O(4) quantum rotors on the square lattice

Each site of the infinite square lattice has a unit vector n with 4 components, whose squared angular momentum L² has levels l(l + 2). A site has 4 neighbours.
H = ½ Σ L_i² − 4 Σ_⟨ij⟩ n_i·n_j.
Bound the ground-state energy per site, e.

Bounds are rounded outwards (lower ones down, upper ones up). Gaps come from the printed bounds.

Write the coupling as −8n·γn, where the matrix γ has 1/4 on bonds. Then −1 ≤ γ ≤ 1, and dropping L² gives e ≥ −8. Next give each bond the share |γ_ij| of its ends' kinetic energy. Its ground state is rotation invariant, and there it is |γ_ij| times the pendulum L² − 16 cos θ, with cos θ = n_i·n_j, which is tridiagonal on the zonal harmonics C_l, since cos θ C_l = ((l + 2)C_(l+1) + l C_(l−1))/(2l + 2). Its off-diagonal entries are negative, so putting any positive numbers in place of the C_l bounds it by the least ratio of a row's value to its C_l. Successive ratios C_l/C_(l−1) = 0.553, 0.384, 0.276, 0.207, 0.194, 1, 1, … give at least −8.848. The shares add up to ½ per site, so e ≥ −4.424.

Completing a square gives L_i² ≥ div F_i − F_i² for any tangent field F_i. For a matrix B = b(γ), let F_i be the part of (Bn)_i tangent to the sphere, and s = n_i·(Bn)_i. Then L_i² ≥ 3(B_ii − s) + s² − (Bn)_i², and s² − 3s ≥ −9/4. What is left of H is a quadratic form in unit vectors, which its extreme eigenvalue bounds, so
e ≥ (3/2) tr b − 9/8 − ½ max(b² + 16γ),
with the trace taken per site and the maximum over −1 ≤ γ ≤ 1. Closed walks give tr γ² = 4/4² = 1/4, tr γ⁴ = 36/4⁴ and tr γ⁶ = 400/4⁶, while tr γ = tr γ³ = tr γ⁵ = 0.
b = 3.29 − 2.43γ has tr b = 3.29 and b² + 16γ = 10.8241 + 0.0106γ + 5.9049γ² ≤ 16.74, so e ≥ −4.560.
b = 3.97 − 2.38γ − 1.18γ² has tr b = 3.675 and b² + 16γ = 15.7609 − 2.8972γ − 3.7048γ² + 5.6168γ³ + 1.3924γ⁴ ≤ 16.172, so e ≥ −3.699.
b = 4.01 − 1.99γ − 1.04γ² − 0.7γ³ has tr b = 3.75 and b² + 16γ = 16.0801 + 0.0402γ − 4.3807γ² − 1.4748γ³ + 3.8676γ⁴ + 1.456γ⁵ + 0.49γ⁶ ≤ 16.081, so e ≥ −3.541.
The spherical model's b = √(16 − 16γ) has tr b ≥ 3.8322 by Gauss quadrature, so e ≥ −3.377, which is the spin-wave energy less 9/8.

From above, independent rotors with |ψ|² = exp(κ cos θ) have ⟨cos θ⟩ = m(κ) = I₂(κ)/I₁(κ) and energy (3/8)κm − 8m². At κ = 6.8, m = 0.7890 and e ≤ −2.968. The bound from a Jastrow state, |ψ|² = exp(−0.33 × potential energy), is only −1.103. If |ψ|² is the distribution of the directions of correlated Gaussian vectors, the bound is only −2.447.

The table collects the lower bounds, by the degree of b. Gaps to −2.968 are relative to the best trial state's |e|, 2.968.
method | e ≥ | gap | seconds
single bonds | −4.424 | 49% | –
degree 1 | −4.560 | 54% | 0.006
degree 2 | −3.699 | 25% | 0.01
degree 3 | −3.541 | 19% | 0.01
degree 5 | −3.434 | 16% | 0.02
degree 8 | −3.395 | 14% | 0.08
square root | −3.377 | 14% | 0.09
So −3.377 ≤ e ≤ −2.968. Second-order perturbation theory gives −(2 × 16)/12 ≈ −2.667, above a trial state. Spin waves give −8 + 3/2 × 3.832 ≈ −2.25, above a trial state.
The structure factor S(k) averages to n² = 1 over the zone. For k ≠ 0, reflection positivity caps each component's susceptibility at 1/ε, with ε = 16(1 − γ(k)), and its double commutator with H is 3/4. So S(k) ≤ ½√(12/ε), whose average is at most ½√12 × 0.322. The rest, at least 0.44, must sit at k = 0, which proves long-range order.

With the coupling scaled, and the better lower bound's gap relative to the size of the upper bound:
factor | e ≥ (bonds) | e ≥ (square root) | e ≤ | state | gap
1/8 | −0.1571 | −0.0572 | −0.0390 | Jastrow | 47%
1/4 | −0.551 | −0.251 | −0.137 | Gaussian | 83%
1/2 | −1.67 | −1.07 | −0.74 | product | 45%
2 | −10.68 | −9.00 | −8.47 | product | 6.3%
4 | −24.20 | −21.63 | −20.95 | product | 3.2%
16 | −111.74 | −106.14 | −104.94 | product | 1.1%